Three-photon Rabi model with a Kerr term: can a converged truncation be trusted?

A doublet (σz = ±1, σ₊ = σ₋† = |↑⟩⟨↓|) couples to an untruncated oscillator a. In units of a's quantum,
H = a†a + 2.5σz + 0.003125a†²a² + 0.05(a³ + a†³)(σ₊ + σ₋).
Among the states that H connects to |2,↓⟩ (two quanta), the lowest level seems to settle when a few are kept. Is that plateau the sector's ground energy?

Bounds are rounded outwards (lower ones down, upper ones up). Gaps and percentages come from the printed numbers, and the percentage for the plateau is rounded up.

a³σ₊ annihilates |2,↓⟩, and a†³σ₊ and a†³σ₋ alternately generate |2,↓⟩, |5,↑⟩, |8,↓⟩, |11,↑⟩, |14,↓⟩, …. In this chain d(n) = ⟨n|H|n⟩ and β(n) = ⟨n−1|H|n⟩², counting sites from 0.
|6j+2,↓⟩: d(2j) = (6j+2) − 2.5 + 0.003125(6j+2)(6j+1) = 0.1125j² + 6.05625j − 0.49375, β(2j) = 0.0025(6j+2)(6j+1)(6j).
|6j+5,↑⟩: d(2j+1) = (6j+5) + 2.5 + 0.003125(6j+5)(6j+4) = 0.1125j² + 6.16875j + 7.5625, β(2j+1) = 0.0025(6j+5)(6j+4)(6j+3).
Thus d = −0.49375, 7.5625, 5.675, 13.84375, 12.06875, 20.35, 18.6875, 27.08125, … and β = 0, 0.15, 0.84, 2.475, 5.46, 10.2, 17.1, 26.565, ….

Cut after sites 1, 2, 3, 4, 6 and 8, the chain gives the upper bounds −0.51232625, −0.51264314, −0.51265238, −0.51265267, −0.51265269 and −0.51265269.

Further along, a flat wave of alternating sign has about this energy:
n | (d(n) + d(n+1))/2 | β(n+1) | β(n+2) | mean d minus both √β
2 | 9.759375 | 2.475 | 5.46 | 5.85
4 | 16.209375 | 10.2 | 17.1 | 8.88
10 | 36.909375 | 98.175 | 126.54 | 15.8
20 | 75.909375 | 655.2 | 751.74 | 22.9
40 | 170.784375 | 4766.25 | 5120.64 | 30.2
100 | 590.409375 | 70235.4 | 72335.34 | 56.4
200 | 1739.784375 | 550870.65 | 559119.84 | 250
400 | 5726.034375 | 4363341.15 | 4396038.84 | 1540

For any weight q > 0, a link can lower the energy by at most qψ(n)² + (β/q)ψ(n−1)², by a completed square. So H ≥ diag R, with R(n) = d(n) − q(n) − β(n+1)/q(n+1) and q(0) = 0. The weights q(2j) = 0.0025(6j+2)(6j+1) and q(2j+1) = 0.0025(6j+5)(6j+4) give, for n ≥ 1,
R(2j) = 0.1125j² + 6.05625j − 0.49375 − 0.0025(6j+2)(6j+1) − (6j+3) = 0.0225j² + 0.01125j − 3.49875,
R(2j+1) = 0.1125j² + 6.16875j + 7.5625 − 0.0025(6j+5)(6j+4) − (6j+6) = 0.0225j² + 0.03375j + 1.5125.
So the lowest energy is E ≥ R(0) = −3.49375.

Now keep up to 23 sites exact. Positive Schur pivots on those sites prove each lower bound. With S = d(0) − E ≈ 0.0189:
last site kept | lower (pivots) | upper (chain cut there) | gap/S | time
2 | −3.41 | −0.51 | 153 | 4 ms
5 | −3.27 (tail) | −0.51 | 146 | 5 ms
8 | −2.88 (tail) | −0.51 | 125 | 5 ms
13 | −2.32 (tail) | −0.51 | 96 | 5 ms
17 | −1.58 (tail) | −0.51 | 57 | 6 ms
22 | −0.5126526926 | −0.5126526925 | 5.3e-9 | 7 ms
(tail): set by the least R further out.

So the plateau is the lowest level, to within 0.00002% of S. The last trial state peaks on site 0, |2,↓⟩, with ⟨a†a⟩ ≈ 2.01 and ⟨σz⟩ ≈ −0.995 (uncertified). The first bound is short by 15773% of S.